Stark shift of 4-bromocyclopentene at 60 kV/cm

Treat 4-bromocyclopentene (SMILES BrC1CC=CC1), in one puckered conformation, as a rigid rotor with principal axes a, b and c, ignoring nuclear spin and any torsion or inversion (whose tunnelling can average away a component of a real dipole). Its calculated dipole (B3LYP/def2-SVPD) is 2.12 D along the a axis and 1.01 D along the c axis. With no angular momentum about the field, a state is a function of the field's direction n = (x, y, z) in the frame (a, b, c). In GHz, with its rounded rotational constants, a coupling of 0.5034 per D·kV/cm and L = −i n×∇ on the unit sphere,

H = 5.2 L_x² + 1.44 L_y² + 1.32 L_z² − 64x − 30.5z.

Bound its lowest eigenvalue E, and how well 60 kV/cm orients the dipole. All claims are about this model, not about experiment.

Bounds, including derived ones and any figure marked "at least", are rounded outwards (lower ones down, upper ones up), and the field term's minimum is rounded down. Gaps and percentages come from the printed bounds.

The field term alone gives E ≥ −70.8961. To use the kinetic energy, take Barta's bound E ≥ min Hψ/ψ with ψ = exp(k·n). The linear part of this local energy is (2.76k_x − 64)x + (6.64k_z − 30.5)z, when k_y = 0, and the rest is −5.2(n×k)_x² − 1.44(n×k)_y² − 1.32(n×k)_z². Cancelling the linear part, with k ≈ (23.2, 0, 4.59), proves E ≥ −820, worse than before. The better choice k = (3.9, 0, 1.5) has

Hψ/ψ ≈ −53.236x − 20.54z − 3.24x² + 16.848xz − 31.777y² − 21.902z².

Add 31.78(x² + y² + z² − 1), which is zero, and complete the squares:

28.54(x + 0.2952z − 0.9327)² + 0.0028y² + 7.391(z − 0.3265)² − 57.393.

Done in exact fractions, this gives E ≥ −57.40.

From above, k = (4.4, 0, 1.65) has |⟨n⟩| = coth 2|k| − 1/(2|k|) = 0.8935990, with |k| = 4.699202, and energy (0.8935990/4.699202)(1.38·4.4² + 3.32·1.65² − 64·4.4 − 30.5·1.65). Hence E ≤ −56.319.

For a convergent ladder, keep the spherical harmonics up to J, and within the rest replace the field term by its minimum, about −70.8961. That lowers H and leaves only shell J + 1 coupled; higher shells lie above 1.32(J + 2)(J + 3) − 70.8961. At J = 0 the coupled levels solve E = −64²/[3(−68.14 − E)] − 30.5²/[3(−64.26 − E)], the rest of shell 1 lies at −64.38, and the bound is the least of all these.

J | lower | Ritz (upper) | gap/|E| | time
0 | −87 | 0 | 154% | 4 ms
1 | −82 | −39 | 76% | 5 ms
2 | −74 | −51 | 41% | 7 ms
3 | −64.3 | −55.0 | 17% | 6 ms
4 | −57.3 | −56.0 | 2.3% | 6 ms
5 | −56.394 | −56.313 | 0.14% | 10 ms
6 | −56.3464 | −56.3412 | 0.0092% | 10 ms
7 | −56.34394 | −56.34368 | 0.00046% | 20 ms
8 | −56.343837 | −56.343827 | 1.8×10⁻⁵% | 20 ms
9 | −56.343834 | −56.343833 | 1.8×10⁻⁶% | 30 ms

So the exponentials miss E by 1.9% from below and 0.044% from above, and the ladder passes them at J = 4 and J = 6. Second-order perturbation theory, −(64²/2.76 + 30.5²/6.64)/3 = −541, is too low by at least 480. Harmonic libration about the field, with quanta 14.29 and 17.00, gives half their sum less 70.8961, or −55.25, too high by at least 1.0. Taken alone, the dipole along a gives [−51.411, −51.410] and the dipole along c gives [−18.276, −18.275]; their sum is too low by at least 13.

E is concave in the field, and its slope against the relative field is −√(64² + 30.5²)⟨cos⟩, for the angle between dipole and field. At 59.4 and 60.6 kV/cm it is at least −55.71317 and −56.9749, against at most −56.34383 midway. So (−55.71317 + 56.34383)/0.01 ≤ √(64² + 30.5²)⟨cos⟩ ≤ (−56.34383 + 56.9749)/0.01, and for 4-bromocyclopentene ⟨cos⟩ lies in [0.88955, 0.89014]. The last Ritz state has ⟨n⟩ = (0.835, 0, 0.317), uncertified, for a dipole along (0.903, 0, 0.43). The next eigenvalue of this H, 2.76 above E without a field, lies in [−40.29995, −40.29993] by the last row's matrices, which is 16.0438 to 16.0440 above it.

Gaps and ratios use the printed bounds unless stated. Intermediate decimals and uncertified values are each rounded from full precision. The comparisons with E use the table's best bounds, which are tighter than the worked exponentials'.